Intermediate Hamiltonians for a two-Yukawa nucleon–nucleon potential

In the continuum in three dimensions, H = −41.5∇² + V(r), in MeV and fm, with V(r) = (1200e^(−3r) − 620e^(−1.5r))/r. Bound the lowest level E with ℓ = 0, by splitting off a solvable Coulomb Hamiltonian H₀ and projecting the rest on N functions. Errors, in brackets, are relative to the binding energy.

Bounds are rounded outwards (lower ones down, upper ones up), and the Sturmians' κ and Z in the safe direction. Errors come from the printed numbers.

Write H = H₀ + W with W > 0. By Cauchy–Schwarz, W ≥ Σ|i⟩(B⁻¹)ᵢⱼ⟨j| for any N functions, where Bᵢⱼ = ⟨i|1/W|j⟩. Bazley takes H₀'s lowest eigenstates, so the levels are bounded below by those of an N×N matrix, but capped at the first level of H₀ that is left out. Ritz's upper bound uses ⟨i|W|j⟩ in place of B⁻¹. Integrals and eigenvalues are enclosed in interval arithmetic, and errors are measured from the middle of a validated node count's interval. The tables give that matrix's lowest eigenvalue, the cap, and the resulting bounds.

For ℓ = 0, −6.674 < E < −6.673. The base potential −86/r leaves W = 2(43 − 310e^(−1.5r) + 600e^(−3r))/r. H₀'s levels begin −3698/83, −1849/166 and −3698/747, and its first two reduced radial functions are r e^(−86r/83) and (1 − 43r/83)r e^(−43r/83). In the first, ⟨1/W⟩ ≈ 0.0556849, whose inverse 17.9582 replaces ⟨W⟩ ≈ 80.4628. For N = 2, with normalized functions, B ≈ [[0.0556849, 0.00326723], [0.00326723, 0.0705377]] and B⁻¹ ≈ [[18.0071, −0.834071], [−0.834071, 14.2154]].
N | matrix's lowest | cap | lower | Ritz
1 | −26.60 | −1849/166 | −26.6 (299%) | 36.0 (639%)
2 | −26.57 | −3698/747 | −26.6 (299%) | 0.67 (110%)
3 | −26.56 | −1849/664 | −26.6 (299%) | 0.29 (104%)
4 | −26.55 | −3698/2075 | −26.6 (299%) | 0.09 (101%)
6 | −26.55 | −3698/4067 | −26.6 (299%) | 0.03 (100%)

The deeper base −270/r, tuned for N = 6, has the levels −36450/83, −18225/166 and −4050/83. In its lowest state, ⟨1/W⟩ ≈ 0.0019070304, whose inverse 524.375 replaces ⟨W⟩ ≈ 1374.93. For N = 2, with normalized functions, B ≈ [[0.00190703, −0.000921549], [−0.000921549, 0.00773677]] and B⁻¹ ≈ [[556.402, 66.2746], [66.2746, 137.147]].
N | matrix's lowest | cap | lower | Ritz
1 | 85.22 | −18225/166 | −110 (1550%) | 936 (14100%)
2 | −7.775 | −4050/83 | −48.8 (631%) | −3.03 (55%)
3 | −8.544 | −18225/664 | −27.5 (312%) | −5.05 (24%)
4 | −8.560 | −1458/83 | −17.6 (164%) | −5.24 (21%)
6 | −8.560 | −8.96238 | −8.97 (34%) | −5.25 (21%)
The cap sets the lower bound on E at N = 1, 2, 3, 4 and 6.

Bound Coulomb states are not complete, but the Sturmians Sₙ, which are r e^(−κr) times Laguerre polynomials orthonormal in the weight 1/r, are. With a base −Z/r, they make H₀ + 41.5κ² diagonal, with entries 83κ(n + 1) − Z for n = 0, 1, …. Projecting W on Sₙ/r then proves E ≥ −41.5κ² if that diagonal plus B⁻¹ is positive, and no omitted entry is negative. Any Z ≥ 81 keeps W positive, and Z is taken about as large as the omitted entries allow. The Ritz column uses its own κ, at which −41.5κ² is its result. For N = 1, κ = 0.632 and Z = 103 give the entries −50.544 and 1.912, and B⁻¹ ≈ 50.6010 lifts the first to 0.057. For N = 2, κ = 0.537 and Z = 133 give the entries −88.429, −43.858 and 0.713. Then B ≈ [[0.01109994, 0.001688227], [0.001688227, 0.008668908]], and the sum [[4.41146, −18.0802], [−18.0802, 75.0178]] has determinant 4.0.
N | κ | Z | lower | Sturmian Ritz | time
1 | 0.632 | 103 | −16.58 (148%) | none found | 70 ms
2 | 0.537 | 133 | −11.97 (79%) | none found | 0.2 s
3 | 0.488 | 161 | −9.89 (48%) | −2.08 (69%) | 0.3 s
4 | 0.456 | 189 | −8.63 (29%) | −2.19 (67%) | 0.4 s
6 | 0.423 | 245 | −7.43 (11%) | −2.35 (65%) | 0.8 s
From below, four Sturmians beat the best result with six bound states.